A particle in a nonomino

· A B C D E
F G H I · ·

A to I are unit squares. Bound the lowest eigenvalue λ of the continuum −∇² in the lettered region, with ψ = 0 on its walls. How much does λ rise when one square is removed?

Bounds, including those on each rise, are rounded outwards (lower ones down, upper ones up). Gaps and rises come from the printed bounds.

Enlarging the region lowers λ, so the enclosing 6×2 box gives λ ≥ π²(1/36 + 1/4) ≥ 2.741. Rounding it into a disc of the same area 9 also lowers it (Faber–Krahn), so λ ≥ 2.4048²π/9 ≥ 2.018. Along a wall-to-wall chord of length ℓ, the kinetic energy is at least π²/ℓ² per unit probability. Summed over the axis-parallel chords through a point, 1/ℓ² is 1/25 + 1/4 = 29/100 in A, B and C; 1/16 + 1/4 = 5/16 in G, H and I; 1/25 + 1 = 26/25 in D and E; 1/16 + 1 = 17/16 in F. So λ ≥ 29π²/100 ≥ 2.862.

The inscribed 3×2 rectangle ABCGHI gives λ ≤ 13π²/36 ≤ 3.565. A better trial state mixes the normalized ground states of three rectangles, each extended by zero: u₁ on ABCGHI (3×2, level 3.565), u₂ on ABCDE (5×1, level 10.27) and u₃ on FGHI (4×1, level 10.49). Where they overlap, (∫uᵢuⱼ, ∫∇uᵢ·∇uⱼ) is (0.439, 1.26) for u₁u₂; (0.534, 1.65) for u₁u₃. These are rounded to the safe side, and ψ = 25u₁ + u₂ + u₃ has ∫ψ² ≥ 675.65 and ∫|∇ψ|² ≤ 2394.385, so λ ≤ 3.544.

Hersch's method gives each shared edge its own number p, and adds p∫ψ² over that edge to the energy on one side and −p∫ψ² on the other, which changes nothing in total. Each square then separates into intervals with these Robin coefficients at their ends (∞ at walls), and λ is at least the lowest square's level. The table gives each interval's two coefficients and its ground state, with rounded constants and coordinates measured within the square, and adds up the exact levels, each rounded down.

square | x ends: ground state | y ends: ground state | level ≥
A | (∞, −0.48): sin(1.19x) | (−0.24, ∞): sin(1.40(1−y)) | 1.407 + 1.963 = 3.370
B | (0.48, 0.5): cos(0.951x − 0.47) | (0, ∞): cos(πy/2) | 0.904 + 2.467 = 3.371
C | (−0.5, 2.54): sin(0.673(1−x) + 0.26) | (0.24, ∞): sin(1.71(1−y)) | 0.452 + 2.924 = 3.376
D | (−2.54, 2.58): sinh(2.54(1−x) + 2.4) | (∞, ∞): sin(πy) | −6.451 + 9.869 = 3.418
E | (−2.58, ∞): sinh(2.55(1−x)) | (∞, ∞): sin(πy) | −6.496 + 9.869 = 3.373
F | (∞, −2.58): sinh(2.55x) | (∞, ∞): sin(πy) | −6.496 + 9.869 = 3.373
G | (2.58, −0.5): sin(0.679x + 0.26) | (∞, 0.24): sin(1.71y) | 0.460 + 2.924 = 3.384
H | (0.5, 0.48): cos(0.951x − 0.48) | (∞, 0): sin(πy/2) | 0.904 + 2.467 = 3.371
I | (−0.48, ∞): sin(1.19(1−x)) | (∞, −0.24): sin(1.40y) | 1.407 + 1.963 = 3.370

Hence λ ≥ 3.370, set by A and I. Subdividing tightens this. Each row below uses the optimal p on its grid for the lower bound, and Rayleigh–Ritz with piecewise biquadratic functions for the upper one. Graded parts grow as 1:3:5:… from both ends.

parts per side | numbers p | functions | lower | upper | gap/upper | time
1 | 10 | 21 | 3.374 | 3.477 | 3.0% | 6 ms
2 equal | 56 | 113 | 3.398 | 3.447 | 1.4% | 10 ms
4 equal | 256 | 513 | 3.418 | 3.441 | 0.67% | 30 ms
8 equal | 1088 | 2177 | 3.4292 | 3.4392 | 0.29% | 0.1 s
8 graded | 1088 | 2177 | 3.4335 | 3.4383 | 0.14% | 0.1 s
16 graded | 4480 | 8961 | 3.4367 | 3.4382 | 0.044% | 0.4 s

The certificate's 3.370 closes 88% of the gap between the chords' 2.862 and the upper bound 3.4382.

Removing a square can only raise λ. The same method encloses the new level, here for six of the squares, favouring the well-occupied ones, beside the (uncertified) probability that each held before. Rises are measured from [3.4367, 3.4382].

removed | probability | lower | upper | rise
B | 29% | 7.984 | 8.020 | 132% to 134%
C, which cuts off DE | 11% | 4.495 | 4.504 | 30% to 32%
D, which cuts off E | 0.2% | 3.496 | 3.499 | 1.6% to 1.9%
E | <0.1% | 3.436 | 3.439 | at most 0.067%
G, which cuts off F | 11% | 4.493 | 4.502 | 30% to 31%
I | 9.8% | 4.497 | 4.505 | 30% to 32%